Spin-3/2 Ising model on the Lieb lattice, with J₁, J₂, h and D

The infinite Lieb lattice consists of the integer points (x, y) with no odd coordinate (type A) or one (type B), with metric R² = x² + y². Each site has a doubled spin S = ±1 or ±3, and H = Σ J SᵢSⱼ + Σ D Sᵢ² − Σ h Sᵢ, counting each pair once, with couplings labelled by symmetry class.

class | R² | example | pairs per site
1 | 1 | (0,0) to (1,0), A–B | 4/3
2 | 2 | (1,0) to (0,1), B–B | 4/3

Bound the ground-state energy per site, E₀, for (J₁, J₂, h, D) = (−3, −2, 1, 1), (4, 2, 41, 4), (3, 2, 7, 1) and (12, 5, 1, 5).

With spatial averages M = ⟨S⟩, Q = ⟨S²⟩ and C = ⟨SᵢSⱼ⟩, the energy per site is E = (4/3)J₁C₁ + (4/3)J₂C₂ − (1/3)hM_A − (2/3)hM_B + (1/3)DQ_A + (2/3)DQ_B. An inequality that holds in every state of a small cluster can be averaged over all the cluster's symmetry images. That makes it a linear constraint on these moments in any configuration, periodic or not. Below, a, b, c, … are the values on a cluster's sites, in order, and brackets give the classes of their pairs. Each step adds a constraint that the last optimum violates, and minimizes E again. The steps were picked from a wider search, with the final certificate known.

For (−3, −2, 1, 1), E = −(1/3)M_A − (2/3)M_B + (1/3)Q_A + (2/3)Q_B − 4C₁ − (8/3)C₂. Term by term, E ≥ −62 at the moments (M_A, M_B, Q_A, Q_B, C₁, C₂) = (3, 3, 1, 1, 9, 9).
On the site a (1,0) [type B], ⟨(a−2)²⟩ = 4 − 4M_B + Q_B ≥ 1, as the sum is odd, so L₁ = 3 − 4M_B + Q_B ≥ 0. It was −8 at the last optimum; now linear programming gives E ≥ −182/3 at (3, 1, 1, 1, 9, 9).
On (0,0) [type A], (a−2)² ≥ 1 gives L₂ = 3 − 4M_A + Q_A ≥ 0. It was −8; now E ≥ −60 at (1, 1, 1, 1, 9, 9).
On (1,0), (0,1) [types BB; in class 2], (a−b+1)² ≥ 1 gives L₃ = Q_B − C₂ ≥ 0. It was −8; now E ≥ −56 at (1, 3, 1, 9, 9, 9).
On (0,0), (1,0) [types AB; in class 1], (a−b+1)² ≥ 1 gives L₄ = 2M_A − 2M_B + Q_A + Q_B − 2C₁ ≥ 0. It was −12; now E ≥ −54 at (3, 3, 9, 9, 9, 9).
The certificate is E + 54 = (1/6)L₂ + (1/2)L₃ + (1/6)L₄ + (1/3)(3 − M_B) + (11/3)(9 − C₁) + (13/6)(9 − C₂), in which no term is negative. From above, a search of periodic cells suggests S = +3 everywhere. Per cell SᵢSⱼ sums to 36 over 4 and 36 over 4 pairs, which matches the optimum, so E₀ = −54.
Relative to the ordering energy (a uniformly random configuration’s energy minus this one’s), 5 + 54 = 59, the gap went 14%, 11%, 10%, 3.4%, 0, and dropping one constraint reopens it to 4.5% (L₃) or 3.4% (L₄). Dropping just L₂ costs nothing. For general couplings the multipliers are (h + 2D)/18 on L₂, (h + 8D)/18 on L₃, (4D − h)/18 on L₄, (7h − 4D)/9 on (3 − M_B), (h − 12J₁ − 4D)/9 on (9 − C₁) and (−24J₂ − h − 8D)/18 on (9 − C₂). Varying h alone, the proof holds for 4/7 ≤ h ≤ 4.

For (4, 2, 41, 4), E = −(41/3)M_A − (82/3)M_B + (4/3)Q_A + (8/3)Q_B + (16/3)C₁ + (8/3)C₂. With L₁ to L₄, E ≥ −159 at (3, 3, 9, 9, −9, −9).
On the sites of L₄, (a+b−3)² ≥ 1 gives L₅ = 8 − 6M_A − 6M_B + Q_A + Q_B + 2C₁ ≥ 0. It was −28; now E ≥ −857/9 at (−5/3, 3, 9, 9, −9, −9).
On the sites of L₃, (a+b−3)² ≥ 1 gives L₆ = 4 − 6M_B + Q_B + C₂ ≥ 0. It was −14; now E ≥ −190/3 at (2/3, 2/3, 9, 9, −9, −9).
On the sites of L₄, (a+b−1)² ≥ 1 gives L₇ = −2M_A − 2M_B + Q_A + Q_B + 2C₁ ≥ 0. It was −8/3; now E ≥ −556/9 at (4/3, 2/3, 9, 9, −7, −9).
On the sites of L₃, (a+b−1)² ≥ 1 gives L₈ = −2M_B + Q_B + C₂ ≥ 0. It was −4/3; now E ≥ −61 at (1, 1, 9, 9, −7, −7).
On the right triangle a (0,0), b (1,0), c (0,1) [types ABB; ab, ac in class 1; bc in 2], (a+b+c−6)² ≥ 1 gives L₉ = 35 − 12M_A − 24M_B + Q_A + 2Q_B + 4C₁ + 2C₂ ≥ 0. It was −16; now E ≥ −133/3 at (1, 0, 9, 9, −8, −9).
On the sites of L₉, (a+b+c−4)² ≥ 1 gives L₁₀ = 15 − 8M_A − 16M_B + Q_A + 2Q_B + 4C₁ + 2C₂ ≥ 0. It was −16; now E ≥ −35 at (3, 1, 9, 1, 3, 1).
The certificate is E + 35 = (3/4)L₉ + (7/12)L₁₀. Take S = −1 where y ≡ 1 mod 2; otherwise S = +3 (3-site cell). Per cell SᵢSⱼ sums to 12 over 4 and −12 over 4 pairs, and the moments are (3, 1, 9, 5, 3, −3), so E₀ = −35.
Relative to the ordering energy, 20 + 35 = 55, the gap went 225%, 109%, 52%, 49%, 47%, 17%, 0, and dropping one constraint reopens it to 22% (L₉) or 17% (L₁₀).

For (3, 2, 7, 1), E = −(7/3)M_A − (14/3)M_B + (1/3)Q_A + (2/3)Q_B + 4C₁ + (8/3)C₂. With L₁ to L₁₀, E ≥ −143/3 at (0, −1, 9, 7, −9, −9).
On the sites of L₉, (a+b+c−2)² ≥ 1 gives L₁₁ = 3 − 4M_A − 8M_B + Q_A + 2Q_B + 4C₁ + 2C₂ ≥ 0. It was −20; now E ≥ −37 at (0, −3, 9, 9, −9, −9).
On the sites of L₉, ab + ac + bc ≥ −9 in all 4³ states, so L₁₂ = 9 + 2C₁ + C₂ ≥ 0. It was −18; now E ≥ −22 at (3, 0, 9, 9, 0, −9).
The certificate is E + 22 = (1/8)L₂ + (2/3)L₈ + (5/24)L₁₀ + (19/12)L₁₂ + (1/6)(3 − M_A) + (5/12)(9 − Q_B). Take S = −3 where y ≡ 1 mod 2; otherwise S = +3 (3-site cell). Per cell SᵢSⱼ sums to 0 over 4 and −36 over 4 pairs, which matches the optimum, so E₀ = −22.
Relative to the ordering energy, 5 + 22 = 27, the gap went 95%, 56%, 0, and dropping one constraint reopens it to 56% (L₁₂). Dropping just L₂, L₈ or L₁₀ costs nothing. For general couplings the multipliers are (4J₂ + 8D − 2J₁ − h)/24 on L₂, (4J₂ − 2J₁)/3 on L₈, (2J₁ − 4J₂ + h)/24 on L₁₀, (6J₁ + 4J₂ − h)/12 on L₁₂, (4J₂ + h − 2J₁ − 8D)/6 on (3 − M_A) and (12J₂ + h − 6J₁ − 8D)/12 on (9 − Q_B). Varying h alone, the proof holds for 6 ≤ h ≤ 10.

For (12, 5, 1, 5), E = −(1/3)M_A − (2/3)M_B + (5/3)Q_A + (10/3)Q_B + 16C₁ + (20/3)C₂. With L₁ to L₁₂, E ≥ −200/3 at (−3, −1, 1, 1, −5, 1).
On the sites of L₉, (a+b+c)² ≥ 1 gives L₁₃ = −1 + Q_A + 2Q_B + 4C₁ + 2C₂ ≥ 0. It was −16; now E ≥ −152/3 at (−3, −1, 1, 9, −9, 9).
On the sites of L₉, (3a+2b+2c)² ≥ 1 gives L₁₄ = −1 + 9Q_A + 8Q_B + 24C₁ + 8C₂ ≥ 0. It was −64; now E ≥ −134/3 at (1, 0, 9, 5, −6, 3).
The certificate is E + 134/3 = (1/12)L₁₁ + (10/3)L₁₂ + (1/4)L₁₃ + (1/3)L₁₄ + (5/3)(9 − Q_A). Take S = −3 at (0,0); S = +3 at (0,1); otherwise S = +1, with periods (2,0), (0,2) (3-site cell). Per cell SᵢSⱼ sums to −24 over 4 and 12 over 4 pairs, and the moments are (−3, 2, 9, 5, −6, 3), so E₀ = −134/3.
Relative to the ordering energy, 25 + 134/3 = 209/3, the gap went 32%, 8.6%, 0, and dropping one constraint reopens it to 0.48% (L₁₁), 19% (L₁₂), 2.9% (L₁₃) or 8.6% (L₁₄).

The searches whose results were kept took 0.2 s.